H in a slab of width 20 and in a magnetic field of 0.5, m = −1: a lower bound from the local energy, built term by term

An electron moves at distance r from a nucleus of charge 1 fixed at the origin. A magnetic field of strength 0.5 is parallel to z. In the symmetric gauge, and with spin left out, it adds 0.5²/8 times the squared distance from the axis, and 0.5/2 times the angular momentum about it. A hard wall confines it to −5 ≤ z ≤ 15. E is the lowest level with angular momentum −1 about the z axis. In atomic units
  H = −∇²/2 + V, with V = −1/r + (r² − z²)/32 − 1/4.
A large variational calculation gives E ≈ −0.097173 (computed). The task is to prove a lower bound without a basis set.

The configurations are |z| ≤ r with −5 ≤ z ≤ 15. The lowest state is unique and has no nodes beyond those that its symmetry forces, so it is χ times a function of r and z, where χ = x − iy. As ∇²χ = 0, ∇²(χf) = χΔf, where Δf = ∇²f + 2∇χ·∇f/χ. Then
  |∇r|² = 1, |∇z|² = 1, ∇r·∇z = z/r, Δr = 4/r, Δz = 0.

The local energy of φ = χ exp(−S) is
  W = Hφ/φ = V + ΔS/2 − |∇S|²/2.
For any state ψ of this form, integration by parts gives ⟨ψ|H − W|ψ⟩ = ∫|∇ψ − ψ∇φ/φ|²/2 ≥ 0, so E ≥ inf W (Barta's inequality). Here S must be finite inside the region. It may have cusps, but no kink across a surface, which would add a delta function to W. W is concave in the coefficients of S, so optimizing them is a convex problem with one constraint for each configuration, and only a few constraints are active. Adding a multiple of f to S changes W at the rate Δf/2 − ∇S·∇f. It can raise the best bound by at most its coefficient times the sum of these rates, weighted by the active constraints' Lagrange multipliers. Limits are for ε → 0⁺. Where W diverges, the constraint is that its leading coefficient is not negative, and the rates are those of that coefficient. The rates use the printed coefficients. Multipliers and optimized values are only computed. The multipliers add up to 1, apart from those where W diverges, and negligible ones are left out. “Proved” means that W ≥ the bound, with its denominators cleared, was verified rigorously for all configurations by Bernstein subdivision. Proved bounds are rounded down, and the gaps and their percentages come from the bounds and E as printed.

Start with S = αr + βz + γ ln(5 + z) + δ ln(15 − z), for which
  W = (2α − 1)/r + (r² − z²)/32 − α²/2 − 1/4 − δ/(2(15 − z)²) − γ/(2(5 + z)²) − (β − δ/(15 − z) + γ/(5 + z))²/2 − αz(β − δ/(15 − z) + γ/(5 + z))/r.
With δ = 0, γ = 0, β = 0 and α = 0.5, E ≥ −0.38 is proved, which leaves a gap of 0.28 to the computed E.
At the optimum, the active constraints are:
  (1) r = 3, z = −3 (along −z): multiplier 0.5
  (2) r = 13, z = 13 (along +z): multiplier 0.39
  (3) r = 2, z = 2 (along +z): multiplier 0.11
  (4) r = 5, z = ε − 5 (at the wall, along −z): ε²W → −γ²/2 − γ/2, multiplier 0.085
  (5) r = 15, z = 15 − ε (at the wall, along +z): ε²W → −δ²/2 − δ/2, multiplier 0.077
Constraint (1) lies on r = −z, where
  W = (1 − 2α)/z − 1/4 − δ/(2(15 − z)²) − γ/(2(5 + z)²) − (α − β + δ/(15 − z) − γ/(5 + z))²/2.

Each new term comes from a scan of simple ones, with constants sized from the variational wave function. Every candidate in turn is added, with all the coefficients roughly optimized, and one is picked by how much of the gap it closes, with a penalty for a long Δf. The other candidates shown are sampled afterwards, favouring those that gain, but leaving out any that beat it or nearly tie. Pairs of the candidates shown are tried too, though some may be skipped. A pair is kept only if it looks clearly better than those tried that include the term picked and have no tiny coefficient. The search also tries dropping a term that it added earlier, or changing any constant in it. These tries are reported only when they are adopted.

Round 1. About 60 candidates are tried for a term ηf, including these:
  f = z/(10 + r)², Δf = 6z/(10 + r)⁴ − 12z/(r(10 + r)³).
  f = z³/r², Δf = 6z/r² − 14z³/r⁴.
  f = z⁴/(1 + r), Δf = 12z²/(1 + r) − 12z⁴/(r(1 + r)²) + 2z⁴/(1 + r)³.
  f = z²/(30 + r²), Δf = 2/(30 + r²) − 18z²/(30 + r²)² + 8r²z²/(30 + r²)³.
  f = r² − z², Δf = 8.
With all the coefficients optimized again:
  f | rates at (1), (2), (3), (4), (5) | weighted sum | best η | bound
  z/(10 + r)² | 0.0040, −0.00023, −0.0055, 0, 0 | 0.0013 | no gain (meaning under about 1% of what is left to gain)
  z³/r² | 1.8, −0.81, −2.5, 0, 0 | 0.31 | no gain
  z⁴/(1 + r) | −6.3, −230, −1.2, 0, 0 | −93 | −0.0035 | −0.337
  z²/(30 + r²) | −0.081, −0.029, −0.052, 0, 0 | −0.058 | −3.1 | −0.281
  r² − z² | 4, 4, 4, 0, 0 | 4 | 0.083 | −0.128
Keep r² − z², so that S = αr + βz + γ ln(5 + z) + δ ln(15 − z) + η(r² − z²).
With η = 0.083, δ = −0.2, γ = −0.67, β = 0.117 and α = 0.5, E ≥ −0.129 is proved, which leaves a gap of 0.032.
At the optimum, the active constraints are:
  (1) r = 2.37, z = 0.19 (at 85° to +z): multiplier 0.953
  (2) r = 4.1, z = −4.1 (along −z): multiplier 0.04
  (3) r = 13.6, z = 13.6 (along +z): multiplier 0.007
  (4) r = ε, z = 0 (at the origin, at 90° to +z): εW → 2α − 1, multiplier 0.037
Constraint (3) lies on r = z, where
  W = (2α − 1)/z + 4η − 1/4 − δ/(2(15 − z)²) − γ/(2(5 + z)²) − (α + β − δ/(15 − z) + γ/(5 + z))²/2.

Round 2. About 55 candidates are tried for a term ζf, including these:
  f = z³, Δf = 6z.
  f = z⁴/(3 + r)², Δf = 12z²/(3 + r)² − 24z⁴/(r(3 + r)³) + 6z⁴/(3 + r)⁴.
  f = z(r² − z²)/(1 + r)², Δf = 8z/(1 + r)² − 20rz/(1 + r)³ + 20z³/(r(1 + r)³) + 6r²z/(1 + r)⁴ − 6z³/(1 + r)⁴.
  f = 1/(10 + r + z), Δf = −40/(r(10 + r + z)³).
  f = (r² − z²)/(3 + r), Δf = 8/(3 + r) − 8r/(3 + r)² + 8z²/(r(3 + r)²) + 2r²/(3 + r)³ − 2z²/(3 + r)³.
  f = z²/(3 + r)², Δf = 2/(3 + r)² − 16z²/(r(3 + r)³) + 6z²/(3 + r)⁴.
With all the coefficients optimized again:
  f | rates at (1), (2), (3), (4) | weighted sum | best ζ | bound
  z³ | 0.57, 44, −360, 0 | −0.22 | no gain
  z⁴/(3 + r)² | 0.0074, −4.3, −17, 0 | −0.28 | −0.050 | −0.120
  z(r² − z²)/(1 + r)² | −0.067, −0.63, 0.26, 0 | −0.087 | −0.031 | −0.126
  1/(10 + r + z) | 0.0017, −0.0049, 0.0010, −0.02 | 0.00069 | 4.3 | −0.126
  (r² − z²)/(3 + r) | −0.16, 0.56, 0.24, 0 | −0.13 | −0.19 | −0.108
  z²/(3 + r)² | 0.034, −0.13, −0.026, 0 | 0.027 | 0.60 | −0.117
Keep (r² − z²)/(3 + r), so that S = αr + βz + γ ln(5 + z) + δ ln(15 − z) + η(r² − z²) + ζ(r² − z²)/(3 + r).
With ζ = −0.2, η = 0.107, δ = −0.3, γ = −0.46, β = 0.07 and α = 0.528, E ≥ −0.1081 is proved, which leaves a gap of 0.011.
At the optimum, the active constraints are:
  (1) r = 2.83, z = 0.34 (at 83° to +z): multiplier 0.737
  (2) r = 1.2, z = 1.2 (along +z): multiplier 0.1
  (3) r = 1.2, z = −1.2 (along −z): multiplier 0.09
  (4) r = 3.6, z = −3.6 (along −z): multiplier 0.07
  (5) r = 13.8, z = 13.8 (along +z): multiplier 0.003

Round 3. About 55 candidates are tried for a term κf, including these:
  f = z²/(10 + r²), Δf = 2/(10 + r²) − 18z²/(10 + r²)² + 8r²z²/(10 + r²)³.
  f = z²/(1 + r)², Δf = 2/(1 + r)² − 16z²/(r(1 + r)³) + 6z²/(1 + r)⁴.
  f = z²/(3 + r²), Δf = 2/(3 + r²) − 18z²/(3 + r²)² + 8r²z²/(3 + r²)³.
  f = z³.
  f = z⁴/(3 + r)².
  f = z³/(10 + r)³, Δf = 6z/(10 + r)³ − 30z³/(r(10 + r)⁴) + 12z³/(10 + r)⁵.
  f = z⁴/(1 + r)², Δf = 12z²/(1 + r)² − 24z⁴/(r(1 + r)³) + 6z⁴/(1 + r)⁴.
With all the coefficients optimized again:
  f | rates at (1), (2), (3), (4), (5) | weighted sum | best κ | bound
  z²/(10 + r²) | 0.0522, −0.106, −0.109, −0.227, −0.0253 | 0.0021 | no gain
  z²/(1 + r)² | 0.065, −0.63, −0.64, −0.22, −0.025 | −0.088 | −0.054 | −0.1046
  z²/(3 + r²) | 0.086, −0.54, −0.54, −0.30, −0.022 | −0.060 | −0.063 | −0.1045
  z³ | 0.99, 1.2, −1.2, 19, −430 | 0.78 | 0.00018 | −0.1076
  z⁴/(3 + r)² | 0.020, 0.047, 0.042, −2.3, −19 | −0.19 | −0.020 | −0.1060
  z³/(10 + r)³ | 0.00047, −0.00025, 0.00029, 0.0095, −0.018 | 0.00096 | 2.8 | −0.1057
  z⁴/(1 + r)² | 0.046, −0.46, −0.48, −5.1, −23 | −0.48 | −0.0094 | −0.1054
Keep z²/(3 + r²), so that S = αr + βz + γ ln(5 + z) + δ ln(15 − z) + η(r² − z²) + ζ(r² − z²)/(3 + r) + κz²/(3 + r²).
With κ = −0.06, ζ = −0.3, η = 0.1146, δ = −0.3, γ = −0.28, β = 0.034 and α = 0.559, E ≥ −0.1047 is proved, which leaves a gap of 0.0075.
At the optimum, the active constraints are:
  (1) r = 1.76, z = 0.43 (at 76° to +z): multiplier 0.458
  (2) r = 3.6, z = 0.3 (at 85° to +z): multiplier 0.34
  (3) r = 3.1, z = −3.1 (along −z): multiplier 0.16
  (4) r = 1.3, z = 1.3 (along +z): multiplier 0.04
  (5) r = 13.8, z = 13.8 (along +z): multiplier 0.002

Round 4. About 50 candidates are tried for a term νf, including these:
  f = ln(2 + z²), Δf = 2/(2 + z²) − 4z²/(2 + z²)².
  f = ln(5 + z²), Δf = 2/(5 + z²) − 4z²/(5 + z²)².
  f = z²/(30 + r²).
  f = z/(10 + r)².
  f = z⁴/(3 + r)².
With all the coefficients optimized again:
  f | rates at (1), (2), (3), (4), (5) | weighted sum | best ν | bound
  ln(2 + z²) | 0.32, 0.42, −0.40, −0.36, −0.12 | 0.21 | 0.012 | −0.1032
  ln(5 + z²) | 0.16, 0.18, −0.30, −0.14, −0.12 | 0.081 | 0.042 | −0.1022
  z²/(30 + r²) | 0.0256, 0.0226, −0.101, −0.0259, −0.0313 | 0.0022 | 0.24 | −0.1041
  z/(10 + r)² | −0.0014, −0.00019, 0.0043, −0.0072, −0.000083 | −0.00031 | −1.4 | −0.1043
  z⁴/(3 + r)² | 0.046, 0.012, −1.4, 0.020, −19 | −0.24 | −0.017 | −0.1016
Keep z⁴/(3 + r)², so that S = αr + βz + γ ln(5 + z) + δ ln(15 − z) + η(r² − z²) + ζ(r² − z²)/(3 + r) + κz²/(3 + r²) + νz⁴/(3 + r)².
With ν = −0.017, κ = −0.09, ζ = −0.315, η = 0.116, δ = −0.9, γ = −0.51, β = 0.0324 and α = 0.5634, E ≥ −0.1018 is proved, which leaves a gap of 0.0046.

In all, S = 0.5634r + 0.0324z − 0.51 ln(5 + z) − 0.9 ln(15 − z) + 0.116(r² − z²) − 0.315(r² − z²)/(3 + r) − 0.09z²/(3 + r²) − 0.017z⁴/(3 + r)²
gives E ≥ −0.1018. The gap is 1.6% of the first one. Optimized, all the terms give −0.1016, and leaving out one that was added earlier would give:
  without r² − z²: −0.159
  without (r² − z²)/(3 + r): −0.1151
  without z²/(3 + r²): −0.1060